Quenched free energy of a disordered three-state Potts ladder

Each site of an infinite two-leg ladder has one of three colours. A step adds a rung, with weight u if its colours agree or v if not, times x for each leg along which the colour repeats. Steps are independently of type A with (u, v) = (1, 5) or B with (u, v) = (5, 1), equally likely, and x = 2 throughout. Bound γ = lim ⟨ln Z⟩/N = −βf per step.

Bounds are rounded outwards (lower ones down, upper ones up), as are the least and greatest ratios below. Gaps come from the printed numbers.

The state is the last rung, alike or unlike. From the old state (row) to the new (column), the transfer matrices are A = [6 50; 5 55] and B = [30 10; 25 11].

By Jensen, averaging Z itself bounds γ from above: (1/2)A + (1/2)B = [18 30; 15 33] has the characteristic polynomial λ² − 51λ + 144 and top eigenvalue 48, so γ ≤ 3.8713. Multiplying each type's matrix by some c > 0 only adds ⟨ln c⟩ to γ, but can improve this annealed bound (Morita). Annealing shifts the types' frequencies to 0.611 and 0.389, and c = (2, 3) counters that. It gives [102 130; 85 143]/2, with eigenvalue (245 + √45881)/4 ≈ 114.7996, and subtracting (1/2) ln 2 + (1/2) ln 3 leaves γ ≤ 3.8474. Such weights on runs of 2, 3 and 4 steps give 3.8468689, 3.8468682 and 3.8468682. From below, ln Z is convex in the entries' logarithms, so each entry may be replaced by its geometric mean: [13.41641 22.36068; 11.18034 24.59675] has eigenvalue 35.7771, and γ ≥ 3.5773.

End the product of matrices with the column e = (1, 1), which doesn't change γ. A step M after the k steps W multiplies Z by a weighted mean of the ratios of WMe's components to We's, whatever came earlier. So the mean logarithms of the least and greatest ratio bound γ.
k = 0: Ae = (56, 60): 56 to 60; Be = (40, 36): 36 to 40. So (1/2) ln 56 + (1/2) ln 36 ≤ γ ≤ (1/2) ln 60 + (1/2) ln 40, or 3.804 ≤ γ ≤ 3.892.
k = 1: AAe = (3336, 3580): 417/7 to 179/3; ABe = (2040, 2180): 109/3 to 255/7; BAe = (2280, 2060): 57 to 515/9; BBe = (1560, 1396): 349/9 to 39. So (1/4) ln(417/7) + (1/4) ln(109/3) + (1/4) ln 57 + (1/4) ln(349/9) ≤ γ ≤ (1/4) ln(179/3) + (1/4) ln(255/7) + (1/4) ln(515/9) + (1/4) ln 39, or 3.8452 ≤ γ ≤ 3.8487.
k = 2: AAAe = (199016, 213580): 59.657 to 59.660; AABe = (121240, 130100): 36.340 to 36.343; ABAe = (116680, 124700): 2917/51 to 57.202; ABBe = (79160, 84580): 38.798 to 1979/51; BAAe = (135880, 122780): 3397/57 to 59.602; BABe = (83000, 74980): 36.398 to 2075/57; BBAe = (89000, 79660): 2225/39 to 57.064; BBBe = (60760, 54356): 38.936 to 1519/39. The unrounded ratios give 3.84680 ≤ γ ≤ 3.84694.
k = 3: AAAAe = (11873096, 12741980): 59.659 to 59.660; AAABe = (7232440, 7761700): 36.340 to 36.341; AABAe = (6935080, 7441900): 57.201 to 57.202; AABBe = (4703960, 5047700): 38.798 to 38.799; ABAAe = (6954280, 7432300): 59.601 to 59.602; ABABe = (4247000, 4538900): 36.398 to 36.399; ABBAe = (4517000, 4826300): 57.061 to 57.062; ABBBe = (3082360, 3293380): 38.938 to 38.939; BAAAe = (8106280, 7324780): 59.657 to 59.658; BAABe = (4938200, 4462100): 36.342 to 36.343; BABAe = (4747400, 4288700): 57.197 to 57.198; BABBe = (3220600, 2909380): 38.802 to 38.803; BBAAe = (5304200, 4747580): 59.597 to 59.599; BBABe = (3239800, 2899780): 36.401 to 36.403; BBBAe = (3466600, 3101260): 57.053 to 57.055; BBBBe = (2366360, 2116916): 38.945 to 38.947. The unrounded ratios give 3.8468655 ≤ γ ≤ 3.8468710.

Gaps are relative to the plain annealed bound's excess over the last row's midpoint, 0.0244.
k | sequences | γ ≥ | γ ≤ | gap | time
3 | 16 | 3.8468655 | 3.8468710 | 0.023% | <0.01 s
4 | 32 | 3.84686804 | 3.84686826 | 0.00090% | <0.01 s
5 | 64 | 3.846868141 | 3.846868151 | 4.1×10⁻⁵% | <0.01 s

The periodic chain AB = [1430 610; 1525 655] grows at 3.8205 per step, below γ. Long pure stretches, with eigenvalues (61 + √3401)/2 and (41 + √1361)/2, give 3.8754, above γ.